The 5gγ level of FeH²⁶⁺ at R = 0.6 bohr

An electron in ℝ³ has H = −½Δ − 26/r_A − 1/r_B in atomic units, with A and B fixed 0.6 apart. In ξ = (r_A+r_B)/0.6 and η = (r_B−r_A)/0.6, 5gγ has axial angular momentum m = 4, no node in ξ and no node in η. We enclose the 5gγ eigenvalue E.

Bounds are rounded outwards (lower ones down, upper ones up). Gaps and percentages come from the printed numbers, unless stated otherwise.

At R = 0 the level is the 5g state of charge 27, at −729/50. At large R, 5gγ becomes A's n = 5 parabolic state with n₁ = 0, n₂ = 0, at −338/25. The united-atom series −729/50 + (4212/6875)R² estimates −14.359, without proof.

With E = −(50/9)p², 2r_Ar_B(H−E) splits into
X = −∂(ξ²−1)∂ + 16/(ξ²−1) + p²(ξ²−1) − 16.2ξ on ξ > 1 and Y = −∂(1−η²)∂ + 16/(1−η²) + p²(1−η²) − 15η on |η| < 1.
Let α be X's lowest eigenvalue, and β Y's lowest. Both grow with p, and they cancel at the p of 5gγ. So any p and λ with α ≥ λ ≥ −β prove E ≥ −(50/9)p², and the reverse inequalities prove the reverse.

For a lower bound take p = 1.62 and λ = −20.2, and put ν = 16.2/2p = 5 and x = 3.24(ξ−1). Expand in Laguerre functions, f = x² e^(−x/2) Σ cₖLₖ⁽⁴⁾(x), whose squared norms go as the binomials C(k+4,4). X is the diagonal 6.48(k+5/2) − ν(ν−1) − 16.2, plus D†D with D = x d/dx + x/2 − 4, minus 25.92/(x+6.48). D†D is a sum of squares that link neighbouring k. The last term is −4 plus more squares, since f²x/(x+6.48) is the minimum of (f−d)² + xd²/6.48 over a second series d with coefficients dₖ. Dropping the squares that reach k ≥ 2 can only lower X + 20.2. It leaves a diagonal tail ≥ 9.16 and this form, exact in the proof and rounded here:
−3.8c₀² + 13.4c₁² + (2c₀ + 5c₁)² + 4(c₀ − d₀)² + 20(c₁ − d₁)² + 3.086(d₀ − d₁)².
Gaussian elimination, here and below on the exact form, gives the pivots 7.09 (d₀), 1.94 (c₀), 20.2 (d₁), 0.882 (c₁). Each negative one counts an eigenvalue under λ, and with no negative pivot, α ≥ −20.2.

On series Σ (2l+1)uₗPₗ⁽⁴⁾(η) of associated Legendre functions, Y − 20.2 has the form Σ C(l+4,8)[(2l+1)(l²+l−35.2)uₗ² + 15(l+5)(uₗ−uₗ₊₁)² + 2.6244(l+5)(l+6)(uₗ−uₗ₊₂)²/(2l+3)]. Dropping the squares that reach l ≥ 8 leaves a tail ≥ 36.8 and this symmetric 4×4 band matrix:
l | diagonal | to l+1 | to l+2 | pivot
4 | 19.67 | −135 | −21.47 | 19.7
5 | 1170 | −1350 | −199.9 | 244
6 | 12774 | −7425 | – | 3548
7 | 59105 | – | – | 37838
With no negative pivot, β ≥ 20.2 and E ≥ −(50/9)(1.62)² ≥ −14.58.

For an upper bound keep every square, but set the coefficients with k ≥ 2 or l ≥ 8 to zero, which can only raise α and β. At p = 1.6, λ = −20.5 and ν = 81/16, X + 20.5 gives
−4.266c₀² + 10.67c₁² + (2.063c₀ + 5c₁)² + 5(1.063c₁)² + 4(c₀ − d₀)² + 20(c₁ − d₁)² + 3.125(d₀ − d₁)² + 18.75d₁²,
which is about −11 at (d₀, c₀, d₁, c₁) = (8, 15, −1, −3), so α < −20.5. Y − 20.5 gives Σ C(l+4,8)[(2l+1)(l²+l−35.5)uₗ² + 15(l+5)(uₗ−uₗ₊₁)² + 2.56(l+5)(l+6)(uₗ−uₗ₊₂)²/(2l+3)], which is about −72 at (u₄, u₅, u₆, u₇) = (35, 5, 1, 0). So β < 20.5 and E < −14.22.

Keeping N Laguerre and L Legendre terms, and tuning p, gives these bounds on E. The spreads are the distances between the two bounds on α, and on β, at the true p.
N | L | α spread | β spread | lower | upper | gap/(−E) | time
0 | 0 | – | – | −30.9 | none | – | 9 ms
2 | 2 | 0.3 | 7 | −19.4 | −14.2 | 36% | 10 ms
2 | 4 | 0.3 | 0.04 | −14.53 | −14.37 | 1.1% | 9 ms
3 | 6 | 4×10⁻⁶ | 3×10⁻⁵ | −14.413375 | −14.413357 | 0.00012% | 9 ms
4 | 8 | 4×10⁻⁸ | 6×10⁻⁹ | −14.413358233 | −14.413358208 | 1.7×10⁻⁷% | 10 ms
The first row, with no squares, solves 10p + 8.1/p − 65.61/p² = 15.2. With long cuts but one whole group of squares omitted, the bound is −23.8 without 15(1−η) (65% too low), −15.8 without p²(1−η²) (9.6% too low), −15.6 without D†D (8.2% too low) and −15.5 without the differences of the dₖ (7.5% too low). The estimate −14.359 was 0.38% too high.

Uncertified, the eigenfunctions of X and Y for 5gγ have ⟨ξ⟩ = 3.185, ⟨ξ²⟩ = 10.93, ⟨η⟩ = 0.259 and ⟨η²⟩ = 0.144. So ⟨1/r_A⟩ = (10/3)(3.185 + 0.259)/(10.93 − 0.144) = 1.06, ⟨1/r_B⟩ = (10/3)(3.185 − 0.259)/(10.93 − 0.144) = 0.904. Their unrounded values give ⟨−½Δ⟩ = 14.2 and, by the virial theorem, dE/dR = 0.43.

Going through the components of 5g, cuts that reach a gap of 0.01% before rounding give:
level | ξ, η nodes | p | N | L | E
5gσ | 0, 4 | 1.6 | 5 | 10 | [−14.777, −14.776]
5gπ | 0, 3 | 1.6 | 4 | 9 | [−14.710, −14.708]
5gδ | 0, 2 | 1.6 | 4 | 8 | [−14.603, −14.602]
5gφ | 0, 1 | 1.6 | 4 | 7 | [−14.501, −14.500]
5gγ | 0, 0 | 1.6 | 3 | 5 | [−14.414, −14.413]
This proves 5gσ < 5gπ < 5gδ < 5gφ < 5gγ.